A quantum Hall bilayer at total filling 1/4 of graphene's N = 3 Landau level, with bare Coulomb repulsion

Spin-polarized electrons, half in each of two infinite planes, are confined to graphene's N = 3 Landau level, at total filling ν = 1/4, with no tunnelling. Lengths are in magnetic lengths ℓ, and energies in e²/ℓ. The pair potential is v(r) = 1/r, with transform v̂(k) = 2π/k. The level's form factor is F = 1 − (5/4)x + (1/4)x² − (1/96)x³, with x = k². Between the layers it is v_o = v(√(r² + d²)), for separations d = 0.3, 0.8 and 2. We bound ε, the least interaction energy per particle less the uniform mean field, in this projected model.

Bounds are rounded outwards: lower ones and their terms down, and upper ones (the trial states' energies) up. Gaps and percentages come from the printed numbers.

A particle has on average aₘ ≥ 0 partners of relative angular momentum m in its own layer, and bₘ ≥ 0 in the other. The guiding centres Rⱼ have three nonnegative structure factors s = ⟨|Σⱼσⱼ exp(ik·Rⱼ)|²⟩/N, averaged over angles. In s₊, σ = 1 and the mean density's peak is removed; in s₋, σ = ±1 by layer; and in sₓ, σ flips the layer. With [f] = ∫s f exp(−x/2) dx, x = k² and Laguerre's Lₘ(x),

aₘ = 1/4 − 2(−1)ᵐ + ([Lₘ]₊ + [Lₘ]₋)/2, bₘ = 1/4 + ([Lₘ]₊ − [Lₘ]₋)/2, [Lₘ]ₓ = (−1)ᵐ(2 − bₘ).

The last relation holds because swapping a pair's labels is, by the statistics, swapping its positions. Likewise aₘ = 0 for even m. With U_± = F²(v̂ ± v̂_o)/(8π), ε = ε₀ + ([U₊]₊ + [U₋]₋)/2, where ε₀ = −½∫(U₊ + U₋) exp(−x/2) dx = −0.31517, rounded down. Since s ≥ 0, any W ≤ U has [W] ≤ [U], and any Y ≥ 0 has [Y] ≥ 0. A certificate is a W whose moment the constraints bound from below. Interval arithmetic proves each inequality for all x > 0.

d = 0.3.
W₊ = 0.05655L₀ + 0.00275L₁ + 0.02175L₂ + 0.0167L₃ + 0.02915L₄ + 0.0271L₅ + 0.0146L₆ + 0.0035L₇ = 0.1721 − 0.46055x + 0.81025x²/2 − 0.8188x³/6 + 0.50615x⁴/24 − 0.1882x⁵/120 + 0.0391x⁶/720 − 0.0035x⁷/5040 ≤ U₊
W₋ = 0.01985L₀ + 0.00275L₁ + 0.00965L₂ + 0.0049L₃ + 0.00995L₄ + 0.0092L₅ + 0.0048L₆ + 0.0007L₇ = 0.0618 − (5/32)x + 0.26275x²/2 − 0.2572x³/6 + 0.15245x⁴/24 − 0.0527x⁵/120 + 0.0097x⁶/720 − 0.0007x⁷/5040 ≤ U₋
Y = 0.0001L₀ ≥ 0

x | 0.5 | 1 | 1.6 | 3.7 | 4.6 | 6.9 | 9.1 | 10.4
U₊ | 0.1217 | 0.00005 | 0.0540 | 0.1082 | 0.0399 | 0.1013 | 0.7146 | 1.181
W₊ | 0.0273 | −0.0002 | 0.0360 | 0.0995 | 0.0397 | 0.0700 | 0.6947 | 1.176
U₋ | 0.0129 | 7×10⁻⁶ | 0.0101 | 0.0304 | 0.0124 | 0.0380 | 0.3030 | 0.5306
W₋ | 0.0115 | −0.00002 | 0.0098 | 0.0301 | 0.0117 | 0.0365 | 0.3027 | 0.5252
Y | 0.0001 | 0.0001 | 0.0001 | 0.0001 | 0.0001 | 0.0001 | 0.0001 | 0.0001

So [W₊]₊ + [W₋]₋ − [Y]ₓ = 0.1972 − 0.3442ν + 0.0368b₀ + 0.0055a₁ + 0.0121b₂ + 0.0216a₃ + 0.0118b₃ + 0.0192b₄ + 0.0363a₅ + 0.0179b₅ + 0.0098b₆ + 0.0042a₇ + 0.0028b₇, and ε ≥ −0.31517 + 0.05557 = −0.25960.

d = 0.8.
W₊ = 0.04775L₀ + 0.0058L₁ + 0.01955L₂ + 0.0149L₃ + 0.0238L₄ + 0.0217L₅ + 0.01165L₆ + 0.00275L₇ = 0.1479 − 0.38245x + 0.65655x²/2 − 0.65635x³/6 + 0.4033x⁴/24 − 0.14935x⁵/120 + 0.0309x⁶/720 − 0.00275x⁷/5040 ≤ U₊
W₋ = 0.03685L₀ + 0.0059L₁ + 0.01645L₂ + 0.0107L₃ + 0.0181L₄ + 0.0168L₅ + 0.00905L₆ + 0.00215L₇ = 0.116 − 0.29665x + 0.50605x²/2 − 0.50735x³/6 + 0.3131x⁴/24 − 0.11625x⁵/120 + 0.0241x⁶/720 − 0.00215x⁷/5040 ≤ U₋
Y = 0.0002L₀ − 0.0001L₁ + 0.0001L₂ + 0.0001L₄ = 0.0003 − 0.0005x + 0.0007x²/2 − 0.0004x³/6 + 0.0001x⁴/24 ≥ 0

x | 0.5 | 1 | 1.6 | 3.7 | 4.5 | 6.9 | 9.1 | 10.4
U₊ | 0.1055 | 0.00004 | 0.0437 | 0.0842 | 0.0365 | 0.0782 | 0.5544 | 0.9207
W₊ | 0.0261 | −0.0001 | 0.0261 | 0.0772 | 0.0363 | 0.0517 | 0.5376 | 0.9114
U₋ | 0.0291 | 0.00001 | 0.0204 | 0.0544 | 0.0252 | 0.0611 | 0.4633 | 0.7910
W₋ | 0.0211 | −0.0001 | 0.0186 | 0.0542 | 0.0234 | 0.0517 | 0.4608 | 0.7754
Y | 0.0001 | 0.0001 | 0.0002 | 0.0006 | 0.0008 | 0.0011 | 0.0031 | 0.0067

So [W₊]₊ + [W₋]₋ − [Y]ₓ = 0.204 − 0.2958ν + 0.0111b₀ + 0.0117a₁ + 0.0032b₂ + 0.0256a₃ + 0.0042b₃ + 0.0058b₄ + 0.0385a₅ + 0.0049b₅ + 0.0026b₆ + 0.0049a₇ + 0.0006b₇, and ε ≥ −0.31517 + 0.06502 = −0.25015.

d = 2.
W₊ = 0.04395L₀ + 0.00575L₁ + 0.018L₂ + 0.0135L₃ + 0.0218L₄ + 0.02025L₅ + 0.01095L₆ + 0.00285L₇ = 0.13705 − 0.35635x + 0.6159x²/2 − 0.62195x³/6 + 0.38705x⁴/24 − 0.1458x⁵/120 + 0.0309x⁶/720 − 0.00285x⁷/5040 ≤ U₊
W₋ = 0.04365L₀ + 0.00595L₁ + 0.0178L₂ + 0.0134L₃ + 0.0218L₄ + 0.02035L₅ + 0.01105L₆ + 0.00295L₇ = 0.13695 − 0.35765x + 0.62x²/2 − 0.62835x³/6 + 0.39255x⁴/24 − 0.1486x⁵/120 + 0.0317x⁶/720 − 0.00295x⁷/5040 ≤ U₋
Y = 0.0003L₀ − 0.0002L₁ + 0.0002L₂ − 0.0001L₃ + 0.0002L₄ − 0.0001L₅ + 0.0001L₆ − 0.0001L₇ = 0.0003 − 0.0001x − 0.0005x²/2 + 0.0018x³/6 − 0.0023x⁴/24 + 0.0016x⁵/120 − 0.0006x⁶/720 + 0.0001x⁷/5040 ≥ 0

x | 0.5 | 1 | 1.5 | 2 | 3.9 | 4.2 | 6.7 | 9.6
U₊ | 0.08362 | 0.00003 | 0.02680 | 0.06371 | 0.06150 | 0.04641 | 0.04959 | 0.6448
W₊ | 0.02388 | −0.00005 | 0.01846 | 0.04871 | 0.06023 | 0.04567 | 0.03010 | 0.6376
U₋ | 0.05092 | 0.00002 | 0.02254 | 0.05660 | 0.05918 | 0.04489 | 0.04904 | 0.6422
W₋ | 0.02352 | −0.00026 | 0.01842 | 0.04867 | 0.05857 | 0.04370 | 0.02776 | 0.6348
Y | 0.00022 | 0.00017 | 0.00021 | 0.00034 | 0.00110 | 0.00118 | 0.00218 | 0.01173

So [W₊]₊ + [W₋]₋ − [Y]ₓ = 0.2054 − 0.2741ν + 0.0006b₀ + 0.0117a₁ + 0.0004b₂ + 0.0269a₃ + 0.0002b₃ + 0.0002b₄ + 0.0406a₅ + 0.0058a₇, and ε ≥ −0.31517 + 0.06843 = −0.24674.

Upper bounds come from Hartree–Fock states. In a coherent one every electron is in the layers' even superposition, and in a staggered one each layer has its own shifted copy of the pattern.

State | d = 0.3 | d = 0.8 | d = 2
coherent uniform occupation | −0.0716 | −0.0650 | −0.0575
coherent stripes | −0.2153 (period 6.5) | −0.2010 (period 6.6) | −0.1794 (period 6.6)
coherent triangular Wigner crystal | −0.2062 | −0.1953 | −0.1756
coherent triangular crystal of 2-particle bubbles | −0.2334 | −0.2171 | −0.1930
coherent triangular crystal of 3-particle bubbles | −0.2148 | −0.2006 | −0.1804
coherent triangular crystal of 4-particle bubbles | −0.1745 | −0.1649 | −0.1520
coherent triangular crystal of 5-particle bubbles | −0.1284 | −0.1232 | −0.1182
staggered stripes | −0.2101 (period 12.8) | −0.1893 (period 11.6) | −0.1874 (period 6.9)
staggered triangular Wigner crystal | −0.2185 | −0.2209 | −0.2225
staggered square Wigner crystal | −0.2167 | −0.2182 | −0.2191
staggered square crystal of 2-particle bubbles | −0.2282 | −0.2136 | −0.1930

Optimized lower bounds follow, first from the pair constraints up to a given m, and last with one group of them left out.

Constraints | d = 0.3 | d = 0.8 | d = 2 | Time
s ≥ 0 alone | −0.3152 | −0.3152 | −0.3152 | –
m ≤ 1 | −0.3152 | −0.3152 | −0.3152 | 0.2 s
m ≤ 3 | −0.3152 | −0.3152 | −0.3152 | 0.2 s
m ≤ 5 | −0.2938 | −0.2902 | −0.2896 | 0.2 s
m ≤ 7 | −0.2591 | −0.2491 | −0.2442 | 0.4 s
m ≤ 11 | −0.2567 | −0.2441 | −0.2356 | 0.4 s
m ≤ 15 | −0.2566 | −0.2440 | −0.2354 | 0.6 s
m ≤ 19 | −0.2566 | −0.2438 | −0.2353 | 0.7 s
m ≤ 19 without the statistics' zeros | −0.2566 | −0.2439 | −0.2353 | –
m ≤ 18 without aₘ ≥ 0 | −0.3135 | −0.3134 | −0.3134 | –
m ≤ 19 without bₘ ≥ 0 | −0.2759 | −0.2494 | −0.2359 | –
m ≤ 19 without sₓ ≥ 0 | −0.2566 | −0.2438 | −0.2353 | –

With gaps relative to the best trial energy:
At d = 0.3, −0.2566 ≤ ε ≤ −0.2334 (9.9%).
At d = 0.8, −0.2438 ≤ ε ≤ −0.2209 (10%).
At d = 2, −0.2353 ≤ ε ≤ −0.2225 (5.8%).

The first amplitudes at the relaxations' optima are uncertified, and 0 means under 0.0005.

m | 0 | 1 | 2 | 3 | 4 | 5 | 6 | 7
pseudopotential Vₘ in a layer | 0.470 | 0.349 | 0.345 | 0.310 | 0.306 | 0.282 | 0.247 | 0.214
d = 0.3, Vₘ across | 0.426 | 0.340 | 0.323 | 0.298 | 0.284 | 0.262 | 0.236 | 0.212
d = 0.3, aₘ | 0 | 0 | 0 | 0 | 0 | 0 | 0 | 0
d = 0.3, bₘ | 0 | 0.86 | 0 | 0 | 0 | 0 | 0 | 0
d = 0.8, Vₘ across | 0.369 | 0.316 | 0.294 | 0.274 | 0.257 | 0.239 | 0.220 | 0.203
d = 0.8, aₘ | 0 | 0 | 0 | 0 | 0 | 0 | 0 | 0
d = 0.8, bₘ | 0 | 0.94 | 0 | 0 | 0 | 0 | 0 | 0
d = 2, Vₘ across | 0.277 | 0.255 | 0.238 | 0.224 | 0.211 | 0.200 | 0.189 | 0.179
d = 2, aₘ | 0 | 0 | 0 | 0 | 0 | 0 | 0 | 0
d = 2, bₘ | 0 | 1.05 | 0 | 0 | 0 | 0 | 0 | 0